Ground-state phase diagram of the Ising model on the rectangular lattice

The infinite rectangular lattice consists of the integer points (x, y), with metric R² = x² + 2y². Each site has a spin σ = ±1, and H = Σ J σᵢσⱼ, counting each pair once, with couplings labelled by symmetry class.

class | R² | example | pairs per site
1 | 1 | (0,0) to (1,0) | 1
2 | 2 | (0,0) to (0,1) | 1
6 | 8 | (0,0) to (0,2) | 1
7′ | 9 | (0,0) to (3,0) | 1

Bound the ground-state energy per site, E₀, for all real J₁, J₂, J₆ and J₇′.

With spatial averages C = ⟨σᵢσⱼ⟩, the energy per site is E = J₁C₁ + J₂C₂ + J₆C₆ + J₇′C₇′. An inequality that holds in every state of a small cluster can be averaged over all the cluster's symmetry images. That makes it a linear constraint on these moments in any configuration, periodic or not. Below, a, b, c, … are the values on a cluster's sites, in order, and brackets give the classes of their pairs.

On the straight row a (0,0), b (0,1), c (0,2) [ab, bc in class 2; ac in 6], ⟨(a−b+c)²⟩ = 3 − 4C₂ + 2C₆ ≥ 1, as the sum is odd, so L₁ = 1 − 2C₂ + C₆ ≥ 0.
On the sites of L₁, (a+b+c)² ≥ 1 gives L₂ = 1 + 2C₂ + C₆ ≥ 0.
On the straight row a (2,0), b (1,0), c (0,0), d (−1,0) [ab, bc, cd in 1; da in 7′], one of a = b, b = c, c = d, d ≠ a must fail. Their failure rates obey 3(1 − C₁)/2 + (1 + C₇′)/2 ≥ 1, or L₃ = 2 − 3C₁ + C₇′ ≥ 0.
On the straight row a (2,0), b (−1,0), c (0,0), d (1,0) [bc, cd, da in 1; ab in 7′], one of a = b, b ≠ c, c ≠ d, d ≠ a must fail. Their failure rates obey (1 − C₇′)/2 + 3(1 + C₁)/2 ≥ 1, or L₄ = 2 + 3C₁ − C₇′ ≥ 0.

These, with the obvious 1 − C₆ ≥ 0, 1 + C₇′ ≥ 0 and 1 − C₇′ ≥ 0, enclose a polytope with 12 vertices. As E is linear, its least value at a vertex bounds E₀ from below.

vertex | k with Lₖ = 0 | C₁ | C₂ | C₆ | C₇′ | E
I | 1, 3 | 1 | 1 | 1 | 1 | J₁ + J₂ + J₆ + J₇′
II | 2, 3 | 1 | −1 | 1 | 1 | J₁ − J₂ + J₆ + J₇′
III | 1, 4 | −1 | 1 | 1 | −1 | J₂ + J₆ − J₁ − J₇′
IV | 2, 4 | −1 | −1 | 1 | −1 | J₆ − J₁ − J₂ − J₇′
V | 1, 4 | −1/3 | 1 | 1 | 1 | (3J₂ + 3J₆ + 3J₇′ − J₁)/3
VI | 1, 2, 3 | 1 | 0 | −1 | 1 | J₁ − J₆ + J₇′
VII | 1, 2, 4 | −1 | 0 | −1 | −1 | −J₁ − J₆ − J₇′
VIII | 1, 3 | 1/3 | 1 | 1 | −1 | (J₁ + 3J₂ + 3J₆ − 3J₇′)/3
IX | 2, 3 | 1/3 | −1 | 1 | −1 | (J₁ − 3J₂ + 3J₆ − 3J₇′)/3
X | 2, 4 | −1/3 | −1 | 1 | 1 | (3J₆ + 3J₇′ − J₁ − 3J₂)/3
XI | 1, 2, 3 | 1/3 | 0 | −1 | −1 | (J₁ − 3J₆ − 3J₇′)/3
XII | 1, 2, 4 | −1/3 | 0 | −1 | 1 | (3J₇′ − J₁ − 3J₆)/3

Periodic structures realize these:
I: σ = +1 everywhere.
II: σ = −1 only where y ≡ 0 mod 2 (2-site cell).
III: σ = −1 only where x ≡ 0 mod 2 (2-site cell).
IV: σ = −1 only where x + y ≡ 0 mod 2 (2-site cell).
V: σ = −1 only where x ≡ 0 mod 3 (3-site cell).
VI: σ = −1 only where y ≡ 0, 1 mod 4 (4-site cell).
VII: σ = −1 only where 2x + y ≡ 0, 1 mod 4 (4-site cell).
VIII: σ = −1 only where x ≡ 0, 1, 2 mod 6 (6-site cell).
IX: σ = −1 only where x + 3y ≡ 0, 1, 2 mod 6 (6-site cell).
X: σ = −1 only where 2x + 3y ≡ 0, 1, 2 mod 6 (6-site cell).
XI: σ = −1 only where 2x + 3y ≡ 0, 1, 2, 3, 4, 5 mod 12 (12-site cell).
XII: σ = −1 only where 4x + 3y ≡ 0, 1, 2, 3, 4, 5 mod 12 (12-site cell).

As all 12 are realized, the bound is always exact. A realized vertex is a ground state wherever no adjacent vertex (in brackets) is lower, for example:
X: J₁ ≥ 0 (II), J₁ + 3J₇′ ≤ 0 (IV), J₂ ≥ 0 (V), J₂ ≥ 2J₆ (XII).
XI: J₁ + 3J₇′ ≥ 0 (VI), J₁ ≤ 0 (VII), J₂ + 2J₆ ≥ 0 (VIII), 2J₆ ≥ J₂ (IX).
XII: J₂ + 2J₆ ≥ 0 (V), J₁ ≥ 0 (VI), J₁ + 3J₇′ ≤ 0 (VII), 2J₆ ≥ J₂ (X).

The last table starts from the box in which each moment has its own range, and admits the Lₖ by cluster size. It counts the region's vertices and those that a structure realizes. The searches whose results were kept took 0.3 s.

inequalities | vertices | realized | relative volume
none | 16 | 4 | 3.00
up to 3 sites | 12 | 6 | 1.50
up to 4 sites | 12 | 12 | 1.00